Ground-state phase diagram of the Ising model on the NbO net

The infinite NbO net consists of the integer points (x, y, z) with one or two odd coordinates, with metric R² = x² + y² + z². Each site has a spin σ = ±1, and H = Σ J σᵢσⱼ, counting each pair once, with couplings labelled by symmetry class.

class | R² | example | pairs per site
1 | 1 | (1,0,0) to (1,1,0) | 2
3 | 3 | (1,1,0) to (0,0,1) | 4
4 | 4 | (0,1,0) to (2,1,0), a site at its midpoint | 2

Bound the ground-state energy per site, E₀, for all real J₁, J₃ and J₄.

With spatial averages C = ⟨σᵢσⱼ⟩, the energy per site is E = 2J₁C₁ + 4J₃C₃ + 2J₄C₄. An inequality that holds in every state of a small cluster can be averaged over all the cluster's symmetry images. That makes it a linear constraint on these moments in any configuration, periodic or not. Below, a, b, c, … are the values on a cluster's sites, in order, and brackets give the classes of their pairs.

On the straight row a (0,1,0), b (1,1,0), c (2,1,0) [ab, bc in class 1; ac in 4], ⟨(a−b+c)²⟩ = 3 − 4C₁ + 2C₄ ≥ 1, as the sum is odd, so L₁ = 1 − 2C₁ + C₄ ≥ 0.
On the triangle a (0,1,0), b (2,1,0), c (1,0,1) [ac, bc in 3; ab in 4], (a+b−c)² ≥ 1 gives L₂ = 1 − 2C₃ + C₄ ≥ 0.
On the sites of L₂, (a+b+c)² ≥ 1 gives L₃ = 1 + 2C₃ + C₄ ≥ 0.
On the sites of L₁, (a+b+c)² ≥ 1 gives L₄ = 1 + 2C₁ + C₄ ≥ 0.
On the tetrahedron a (0,1,0), b (1,1,0), c (1,0,0), d (1,0,1) [ab, bc, cd in 1; da in 3], one of a = b, b = c, c = d, d ≠ a must fail. Their failure rates obey 3(1 − C₁)/2 + (1 + C₃)/2 ≥ 1, or L₅ = 2 − 3C₁ + C₃ ≥ 0.
On the tetrahedron a (1,0,1), b (0,1,0), c (1,1,0), d (1,0,0) [bc, cd, da in 1; ab in 3], one of a = b, b ≠ c, c ≠ d, d ≠ a must fail. Their failure rates obey (1 − C₃)/2 + 3(1 + C₁)/2 ≥ 1, or L₆ = 2 + 3C₁ − C₃ ≥ 0.
On a (1,0,−1), b (1,0,0), c (0,1,0), d (1,1,0), e (2,1,0), f (1,2,0), g (1,0,1), add these lines, whose means follow the arrows:
  −(ab + bd + bg + df) − 2(cd + de) → −8C₁
  2(ac + ae + cg + eg) → 8C₃
  3ce + 2ag + bf → 6C₄
  cf + ef − (ad + dg) → 0, in a further class 2, with R² = 2
Over 2⁷ states the least sum is −6, so L₇ = 3 − 4C₁ + 4C₃ + 3C₄ ≥ 0.
On the sites of L₇, add:
  2(cd + de) + ab + bd + bg + df → 8C₁
  −2(ac + ae + cg + eg) → −8C₃
  3ce + 2ag + bf → 6C₄
  cf + ef − (ad + dg) → 0, in class 2
Over 2⁷ states the least sum is −6, so L₈ = 3 + 4C₁ − 4C₃ + 3C₄ ≥ 0.
On a (−1,0,−1), b (0,0,−1), c (1,0,−1), d (−1,−1,0), e (0,−1,0), f (1,−1,0), g (−1,0,0), k (1,0,0), l (−1,1,0), m (0,1,0), o (1,1,0), p (−1,0,1), r (0,0,1), s (1,0,1), add:
  −6(ab + ag + bc + ck + de + dg + ef + fk + gl + gp + ko + ks + lm + mo + pr + rs) → −96C₁
  3(ae + am + bd + bf + bl + bo + ce + cm + dr + ep + es + fr + lr + mp + ms + or) → 48C₃
  4(ac + df + lo + ps) + 2(ap + cs + dl + fo) → 24C₄
  ad + al + bg + bk + cf + co + dp + eg + ek + fs + gm + gr + km + kr + lp + os − 4(be + bm + er + mr) → 0, in class 2
  ar + bp + bs + cr + dm + el + eo + fm − (ak + cg + dk + fg + go + gs + kl + kp) → 0, in a further class 5, with R² = 5
Over 2¹⁴ states the least sum is −56, so L₉ = 7 − 12C₁ + 6C₃ + 3C₄ ≥ 0.
On the sites of L₉, add:
  6(ab + ag + bc + ck + de + dg + ef + fk + gl + gp + ko + ks + lm + mo + pr + rs) → 96C₁
  −3(ae + am + bd + bf + bl + bo + ce + cm + dr + ep + es + fr + lr + mp + ms + or) → −48C₃
  4(ac + df + lo + ps) + 2(ap + cs + dl + fo) → 24C₄
  ad + al + bg + bk + cf + co + dp + eg + ek + fs + gm + gr + km + kr + lp + os − 4(be + bm + er + mr) → 0, in class 2
  ak + cg + dk + fg + go + gs + kl + kp − (ar + bp + bs + cr + dm + el + eo + fm) → 0, in class 5
Over 2¹⁴ states the least sum is −56, so L₁₀ = 7 + 12C₁ − 6C₃ + 3C₄ ≥ 0.
On a (1,0,0), b (0,1,0), c (1,1,0), d (2,1,0), e (1,2,0), f (0,0,1), g (1,0,1), k (2,0,1), l (0,1,1), m (2,1,1), o (0,2,1), p (1,2,1), r (2,2,1), s (1,0,2), t (0,1,2), u (1,1,2), v (2,1,2), w (1,2,2), add:
  −5(ac + ag + bc + bl + cd + ce + dm + ep + fg + fl + gk + gs + km + lo + lt + mr + mv + op + pr + pw + su + tu + uv + uw) → −120C₁
  3(al + am + bg + bp + cf + ck + co + cr + dg + dp + el + em + fu + gt + gv + ku + ls + lw + ms + mw + ou + pt + pv + ru) → 72C₃
  4(ae + as + bd + bt + dv + ew + fk + fo + kr + or + sw + tv) → 48C₄
  ab + ad + af + ak + be + bf + bo + de + dk + dr + eo + er + fs + ft + ks + kv + ot + ow + rv + rw + st + sv + tw + vw − 2(cg + cl + cm + cp + gl + gm + gu + lp + lu + mp + mu + pu) → 0, in class 2
Over 2¹⁸ states the least sum is −72, so L₁₁ = 3 − 5C₁ + 3C₃ + 2C₄ ≥ 0.
On the sites of L₁₁, add:
  5(ac + ag + bc + bl + cd + ce + dm + ep + fg + fl + gk + gs + km + lo + lt + mr + mv + op + pr + pw + su + tu + uv + uw) → 120C₁
  −3(al + am + bg + bp + cf + ck + co + cr + dg + dp + el + em + fu + gt + gv + ku + ls + lw + ms + mw + ou + pt + pv + ru) → −72C₃
  4(ae + as + bd + bt + dv + ew + fk + fo + kr + or + sw + tv) → 48C₄
  ab + ad + af + ak + be + bf + bo + de + dk + dr + eo + er + fs + ft + ks + kv + ot + ow + rv + rw + st + sv + tw + vw − 2(cg + cl + cm + cp + gl + gm + gu + lp + lu + mp + mu + pu) → 0, in class 2
Over 2¹⁸ states the least sum is −72, so L₁₂ = 3 + 5C₁ − 3C₃ + 2C₄ ≥ 0.

These, with the obvious 1 − C₄ ≥ 0, enclose a polytope with 13 vertices. As E is linear, its least value at a vertex bounds E₀ from below.

vertex | k with Lₖ = 0 | C₁ | C₃ | C₄ | E
I | 1, 2, 5 | 1 | 1 | 1 | 2J₁ + 4J₃ + 2J₄
II | 2, 6, 10 | −1/3 | 1 | 1 | (12J₃ + 6J₄ − 2J₁)/3
III | 3, 5, 9 | 1/3 | −1 | 1 | (2J₁ − 12J₃ + 6J₄)/3
IV | 2, 8, 10, 12 | −1/3 | 2/3 | 1/3 | (8J₃ + 2J₄ − 2J₁)/3
V | 3, 4, 6 | −1 | −1 | 1 | 2J₄ − 2J₁ − 4J₃
VI | 1, 5, 9 | 2/3 | 0 | 1/3 | (4J₁ + 2J₄)/3
VII | 3, 7, 9, 11 | 1/3 | −2/3 | 1/3 | (2J₁ − 8J₃ + 2J₄)/3
VIII | 1, 2, 3, 4, 7, 8 | 0 | 0 | −1 | −2J₄
IX | 4, 6, 10 | −2/3 | 0 | 1/3 | (2J₄ − 4J₁)/3
X | 1, 9, 11 | 1/2 | −1/6 | 0 | (3J₁ − 2J₃)/3
XI | 4, 10, 12 | −1/2 | 1/6 | 0 | (2J₃ − 3J₁)/3
XII | 1, 7, 11 | 2/5 | −1/5 | −1/5 | (4J₁ − 4J₃ − 2J₄)/5
XIII | 4, 8, 12 | −2/5 | 1/5 | −1/5 | (4J₃ − 4J₁ − 2J₄)/5

Periodic structures realize these:
I: σ = +1 everywhere.
II: σ = −1 only where x + z ≡ 0 mod 2 (3-site cell).
III: σ = −1 only where y ≡ 0 mod 2 (6-site cell).
IV: σ = −1 only at (1,0,0), (0,1,0), (0,1,1), with periods (1,1,1), (1,−1,1), (2,0,−2) (6-site cell).
V: σ = −1 only where x + y + z ≡ 0 mod 2 (6-site cell).
VI: σ = −1 only where z ≡ 0, 1 mod 4 (12-site cell).
VII: σ = −1 only at (0,1,0), (0,0,1), (1,0,1), (0,1,1), (0,0,3), (0,1,3), with periods (2,2,0), (2,0,2), (0,2,2) (12-site cell).
VIII: σ = −1 only where x − y − z ≡ 0, 1 mod 4 (12-site cell).
IX: σ = −1 only where 2x + 2y + z ≡ 0, 1 mod 4 (12-site cell).
X: σ = −1 only at (0,0,−1), (0,1,−1), (1,0,0), (0,1,0), (1,1,0), (−1,0,1), (0,0,1), (1,0,1), (0,1,1), (0,1,2), (0,0,3), (0,1,3), with periods (2,0,−2), (2,2,2), (2,−2,2) (24-site cell).
XI: σ = −1 only at (0,1,−1), (−1,0,0), (1,0,0), (0,1,0), (1,3,0), (0,0,1), (1,2,1), (0,3,1), (1,0,2), (0,1,2), (1,0,3), (0,1,3), with periods (2,0,−2), (2,2,2), (2,−2,2) (24-site cell).

No structure was found for XII or XIII, so the bounds do not meet everywhere. At J₁ = 4, J₃ = −1, J₄ = 2, for example, XIII and XI give −24/5 ≤ E₀ ≤ −14/3, a gap of 0.87% of the range of the realized vertices' energies, −14/3 to 32/3. A realized vertex is a ground state wherever no adjacent vertex (in brackets) is lower, for example:
V: J₁ + 6J₃ ≥ 0 (II), J₁ ≥ 0 (III), J₁ + 2J₃ ≥ 2J₄ (VIII), J₁ + 6J₃ ≥ 2J₄ (IX).
VI: J₁ + 6J₃ + 2J₄ ≥ 0 (I), 2J₄ ≥ J₁ + 6J₃ (III), J₁ + 2J₃ + 2J₄ ≤ 0 (X).
VII: J₄ ≥ J₃ (III), 4J₃ ≥ J₁ + 4J₄ (VIII), J₁ + 6J₃ ≥ 2J₄ (X), J₁ + 14J₃ ≥ 8J₄ (XII).
VIII: J₁ + 2J₃ + 2J₄ ≥ 0 (I), 4J₃ + 4J₄ ≥ J₁ (IV), 2J₄ ≥ J₁ + 2J₃ (V), J₁ + 4J₄ ≥ 4J₃ (VII), J₁ + 2J₄ ≥ J₃ (XII), J₃ + 2J₄ ≥ J₁ (XIII).
IX: J₁ + 6J₃ + 2J₄ ≥ 0 (II), 2J₄ ≥ J₁ + 6J₃ (V), J₁ + 2J₃ ≥ 2J₄ (XI).
X: J₁ + 2J₃ + 2J₄ ≥ 0 (VI), 2J₄ ≥ J₁ + 6J₃ (VII), 3J₁ + 2J₃ + 6J₄ ≤ 0 (XII).
XI: J₁ + 6J₃ + 2J₄ ≥ 0 (IV), 2J₄ ≥ J₁ + 2J₃ (IX), 3J₁ + 2J₃ ≥ 6J₄ (XIII).

The last table starts from the box in which each moment has its own range, and admits the Lₖ by cluster size. It counts the region's vertices and those that a structure realizes. The searches whose results were kept took 3 s.

inequalities | vertices | realized | relative volume
none | 8 | 2 | 3.71
up to 3 sites | 5 | 3 | 1.24
up to 4 sites | 7 | 5 | 1.03
up to 7 sites | 9 | 5 | 1.01
up to 14 sites | 11 | 9 | 1.0004
up to 18 sites | 13 | 11 | 1.0000